Effective mass along ∇x from the ground state's density, in a hexagonal lattice with space group P6̄m2

In the infinite continuum, H = −∇² + (∇²√ρ)/√ρ has ground state √ρ, where

ρ = 1 − 0.15 C₁ + 0.3 C₂
C₁ = sin x − sin y − sin(x − y)
C₂ = [cos x + cos y + cos(x − y)] cos z

The coordinates are the phases of the reciprocal basis vectors, in which ∇² = ∂x² + ∂x∂y + ∂y² + 0.5∂z². For small k along ∇x the lowest band is φ|k|². Bound φ = m/m*, which is also a mean-field condensate's superfluid fraction at this density.

Bounds are rounded outwards (lower ones down, upper ones up). Percentages come from the printed numbers.

For periodic u, the state √ρ exp(iκ(x + u)) has energy κ²J, where J = ⟨ρ|∇(x + u)|²⟩ is a mean over the cell. The best u is exact to order κ², so φ = min J. Subdividing the cell proves 0.09 ≤ ρ ≤ 1.91, so φ ≥ 0.09. By Cauchy–Schwarz, any conserved current also gives a lower bound. A uniform one gives φ ≥ 1/⟨1/ρ⟩ ≥ 0.85. At fixed x, ρ averages to 1 − 0.15 sin x, so the best u(x) gives the harmonic mean of that, φ ≤ 0.989.

Any u has a residual r = ∇·ρ∇(x + u), and correcting it would lower J by exactly ⟨r (−∇·ρ∇)⁻¹ r⟩. Replacing ρ there by its extremes puts the minimum between J − R/0.09 and J − R/1.91, where R = ⟨r (−∇²)⁻¹ r⟩. These 21 waves are needed, with −∇²f = tf:

wave | t | mean square
f₁ = cos x | 1 | 1/2
f₂ = cos y + cos(x − y) | 1 | 1
f₃ = sin x cos z | 1.5 | 1/4
f₄ = sin y cos z + sin(x − y) cos z | 1.5 | 1/2
f₅ = cos z | 0.5 | 1/2
f₆ = sin x | 1 | 1/2
f₇ = sin y + sin(x − y) | 1 | 1
f₈ = cos x cos z | 1.5 | 1/4
f₉ = cos y cos z + cos(x − y) cos z | 1.5 | 1/2
f₁₀ = sin(2x − y) + sin(x + y) | 3 | 1
f₁₁ = sin x cos 2z | 3 | 1/4
f₁₂ = sin y cos 2z + sin(x − y) cos 2z | 3 | 1/2
f₁₃ = cos(2x − y) cos z + cos(x + y) cos z | 3.5 | 1/2
f₁₄ = cos(x − 2y) cos z | 3.5 | 1/4
f₁₅ = sin 2x | 4 | 1/2
f₁₆ = sin 2y + sin(2x − 2y) | 4 | 1
f₁₇ = cos 2x cos z | 4.5 | 1/4
f₁₈ = cos 2y cos z + cos(2x − 2y) cos z | 4.5 | 1/2
f₁₉ = sin(2x − y) cos 2z + sin(x + y) cos 2z | 5 | 1/2
f₂₀ = sin 2x cos 2z | 6 | 1/4
f₂₁ = sin 2y cos 2z + sin(2x − 2y) cos 2z | 6 | 1/2

∇x·∇C₁ = f₁ − 0.5 f₂ and ∇x·∇C₂ = −f₃ − 0.5 f₄. So u = 0 has r = −0.15 f₁ + 0.075 f₂ − 0.3 f₃ − 0.15 f₄ and R = 0.15²×(1/2)/1 + 0.075²×1/1 + 0.3²×(1/4)/1.5 + 0.15²×(1/2)/1.5 ≈ 0.03938, giving 0.562 ≤ φ ≤ 0.980, which gains nothing from below. Next vary u in f₁, f₂, f₃ and f₄.

−∇·(C₁∇f₁) = (1/4) f₇ − (3/4) f₁₀ + f₁₅
−∇·(C₂∇f₁) = (1/4) f₉ + (3/4) f₁₃ + f₁₇
−∇·(C₁∇f₂) = −(1/2) f₆ + (1/4) f₇ + (3/4) f₁₀ − f₁₆
−∇·(C₂∇f₂) = (1/2) f₈ + (1/4) f₉ + (3/4) f₁₃ + (3/2) f₁₄ + f₁₈
−∇·(C₁∇f₃) = (1/4) f₅ − (1/2) f₉ + f₁₃ − (5/4) f₁₇
−∇·(C₂∇f₃) = (1/8) f₇ + (3/8) f₁₀ + (3/8) f₁₂ + (1/2) f₁₅ + (5/8) f₁₉ + (3/4) f₂₀
−∇·(C₁∇f₄) = −(1/2) f₅ + f₈ + (1/2) f₉ − f₁₃ − 2 f₁₄ + (5/4) f₁₈
−∇·(C₂∇f₄) = (1/4) f₆ − (1/8) f₇ + (3/8) f₁₀ + (3/4) f₁₁ − (3/8) f₁₂ + (1/2) f₁₆ + (5/8) f₁₉ + (3/4) f₂₁

With coefficients c₁, c₂, c₃ and c₄, J = 1 + 0.15 c₁ − 0.15 c₂ + 0.15 c₃ + 0.15 c₄ + 0.5 c₁² + c₂² + 0.375 c₃² + 0.75 c₄². Near its minimum, u = −0.15 f₁ + 0.07 f₂ − 0.2 f₃ − 0.1 f₄ has J ≈ 0.9607 and
r = 0.005 f₂ + 0.00225 f₆ + 0.00075 f₇ − 0.0255 f₈ + 0.0135 f₉ + 0.0585 f₁₀ + 0.0225 f₁₁ + 0.01125 f₁₂ + 0.003 f₁₃ − 0.0015 f₁₄ + 0.0075 f₁₅ + 0.0045 f₁₆ + 0.0825 f₁₇ − 0.03975 f₁₈ + 0.05625 f₁₉ + 0.045 f₂₀ + 0.0225 f₂₁.
Then R ≈ 0.00241 (its largest parts being 47% from f₁₀, 16% from f₁₇ and 13% from f₁₉), so 0.933 ≤ φ ≤ 0.960. The best u has the symmetry of ∇x·∇ρ, and all such waves up to a cutoff give:

symmetrized waves in u | J ≤ | φ ≥ | φ ≤ | width/(1 − φ) | time
9 with t ≤ 1.5 | 0.961 | 0.935 | 0.960 | 59% | 1 ms
24 with t ≤ 4 | 0.960 | 0.945 | 0.959 | 33% | 1 ms
55 with t ≤ 7.5 | 0.9577 | 0.9566 | 0.9577 | 2.6% | 6 ms
125 with t ≤ 14 | 0.95753 | 0.95737 | 0.95753 | 0.38% | 7 ms
284 with t ≤ 25.5 | 0.957507 | 0.957488 | 0.957506 | 0.042% | 12 ms
631 with t ≤ 45.5 | 0.9575034 | 0.9575021 | 0.9575034 | 0.0031% | 50 ms

So 1.0443827 ≤ m*/m ≤ 1.0443842. Second order in ρ − 1 gives 1 − 0.03938, which is provably too high, by about 7.3% of 1 − φ. Along ∇z, φ lies in [0.9756, 0.9757], so that direction is lighter.

Changing the modulation gives:

ρ | second order | certified φ
1 − 0.075 C₁ + 0.15 C₂ | 0.9902 | [0.9899, 0.9900]
1 + 0.3 C₂ | 0.9775 | [0.9760, 0.9761]
1 − 0.15 C₁ | 0.9831 | [0.9827, 0.9828]